The first heavy-hole miniband of a Ge/SiGe superlattice with eight layers in 21 nm

At zero in-plane momentum, a heavy hole's envelope u(z) has H = −(d/dz) p (d/dz) + V, with p = (38.1/m) meV nm² for a relative mass m. These model layers repeat without end:

layer | material | d (nm) | V (meV) | m
1 | Si0.3Ge0.7 | 2 | 210 | 0.22
2 | Ge | 4 | 0 | 0.2
3 | Si0.3Ge0.7 | 1 | 210 | 0.22
4 | Ge | 4 | 0 | 0.2
5 | Si0.15Ge0.85 | 2 | 100 | 0.21
6 | Si0.3Ge0.7 | 2 | 210 | 0.22
7 | Ge | 4 | 0 | 0.2
8 | Si0.15Ge0.85 | 2 | 100 | 0.21

Enclose miniband 1 for all Bloch vectors, in meV.

All bounds are rounded outwards (lower ones down, upper ones up). Widths, gaps and percentages come from the printed bounds.

A free (Neumann) cut lets u jump, so it can only lower the levels. A hard (Dirichlet) one forces u = 0, and can only raise them. Neither leaves any dependence on the Bloch vector. Cutting all eight interfaces leaves boxes with levels V + p(jπ/d)², from j = 0 if free and j = 1 if hard. Here p ≈ 173.2, 191, 173.2, 191, 181.4, 173.2, 191, 181.4 and pπ²/d² ≈ 427, 118, 1709, 118, 448, 427, 118, 448. Rounded outwards, the free levels start 0, 0 and the hard ones 118, 118.

Cutting through the middles of layers 1, 3 and 6 leaves three wells.

between layers | lowest free levels ≥ | lowest hard levels ≤
1 and 3 | 37.04 | 66.82
3 and 6 | 35.01, 131.70 | 52.82
6 and 1 | 40.77 | 47.98, 171.33

Sorted, these put miniband 1 in [35.01, 47.98] and miniband 2 above 37.04, which doesn't separate them.

Each level is certified by a count. A layer's solution with end values u and w gives ⟨H − E⟩ = a(u² + w²) − 2buw, where q = √(|E − V|/p), a = pq cot qd and b = pq/sin qd (hyperbolic if E < V). Adding these forms gives an exact Schur complement, a cyclic matrix in which neighbouring interfaces couple by −b (the last by +b if u is antiperiodic). So the levels below E number Σ ⌊qd/π⌋, over layers with E > V, plus that matrix's negative pivots (Wittrick–Williams).

By Floquet theory the bottom of miniband 1 is the first periodic level. At E = 36.92, with p and q unrounded in the later columns:

layer | E − V | q | qd | a | b
1 | −173.08 | 0.9997 | 1.999 | 179.599 | 47.765
2 | 36.92 | 0.4402 | 1.761 | −16.141 | 85.404
3 | −173.08 | 0.9997 | 1.000 | 227.364 | 147.377
4 | 36.92 | 0.4402 | 1.761 | −16.141 | 85.404
5 | −63.08 | 0.5896 | 1.179 | 129.322 | 72.661
6 | −173.08 | 0.9997 | 1.999 | 179.599 | 47.765
7 | 36.92 | 0.4402 | 1.761 | −16.141 | 85.404
8 | −63.08 | 0.5896 | 1.179 | 129.322 | 72.661

From the interface before layer 1, the diagonal is 308.921, 163.458, 211.223, 211.223, 113.181, 308.921, 163.458, 113.181 and the corner entry −72.661. These rounded entries have pivots 309, 156, 164, 79.2, 21.1, 58.2, 124, 1.7, of the same signs as the exact ones, so the count is 0 + 0 = 0 and the bottom is above 36.92.

The top of miniband 1 is the first antiperiodic level. At E = 37.14:

layer | E − V | q | qd | a | b
1 | −172.86 | 0.9991 | 1.998 | 179.5016 | 47.7975
2 | 37.14 | 0.4415 | 1.766 | −16.6463 | 85.7454
3 | −172.86 | 0.9991 | 0.999 | 227.2991 | 147.4064
4 | 37.14 | 0.4415 | 1.766 | −16.6463 | 85.7454
5 | −62.86 | 0.5886 | 1.177 | 129.1980 | 72.7154
6 | −172.86 | 0.9991 | 1.998 | 179.5016 | 47.7975
7 | 37.14 | 0.4415 | 1.766 | −16.6463 | 85.7454
8 | −62.86 | 0.5886 | 1.177 | 129.1980 | 72.7154

From the interface before layer 1, the diagonal is 308.6996, 162.8553, 210.6528, 210.6528, 112.5517, 308.6996, 162.8553, 112.5517 and the corner entry 72.7154. These rounded entries have pivots 309, 155, 163, 77.6, 17.9, 12.6, −19.1, 46.7, of the same signs as the exact ones, so the count is 0 + 1 = 1 and the top is below 37.14.

Bisecting on the same count gives the levels for each choice of cut:

cut at | bottom ≥ | top ≤ | excess over the last row's width | time
every interface | 0 | 118 | 5.7×10⁴% | –
every barrier | 35.01 | 47.98 | 6136% | 0.3 s
middle of layer 1 only | 36.02 | 37.88 | 794% | 0.1 s on average
middle of layer 2 only | 33.82 | 42.34 | 3996% | –
middle of layer 3 only | 35.17 | 43.98 | 4136% | –
middle of layer 4 only | 36.10 | 43.97 | 3684% | –
middle of layer 5 only | 31.82 | 40.59 | 4116% | –
middle of layer 6 only | 36.902 | 37.293 | 88% | –
middle of layer 7 only | 36.827 | 37.140 | 50% | –
middle of layer 8 only | 35.49 | 37.15 | 698% | –
no cut | 36.927 | 37.135 | – | 0.1 s

The free cut in layer 3 loses about 1.8 at the bottom. Adding γu² just after it and subtracting γu² just before it changes nothing in the uncut crystal, but makes the bound 36.142 at γ = 9.4, 36.922 at γ = 19 and 33.778 at γ = 37 meV nm. These γ are chosen from the uncut crystal's edge state, as about half, once and twice its p(du/dz)/u ≈ 18.7 there.

With no cut, the bottom is also at most 36.928 and the top at least 37.134, so the width lies in [0.206, 0.208]. Miniband 2 starts in [44.018, 44.019], so the gap above lies in [6.883, 6.885].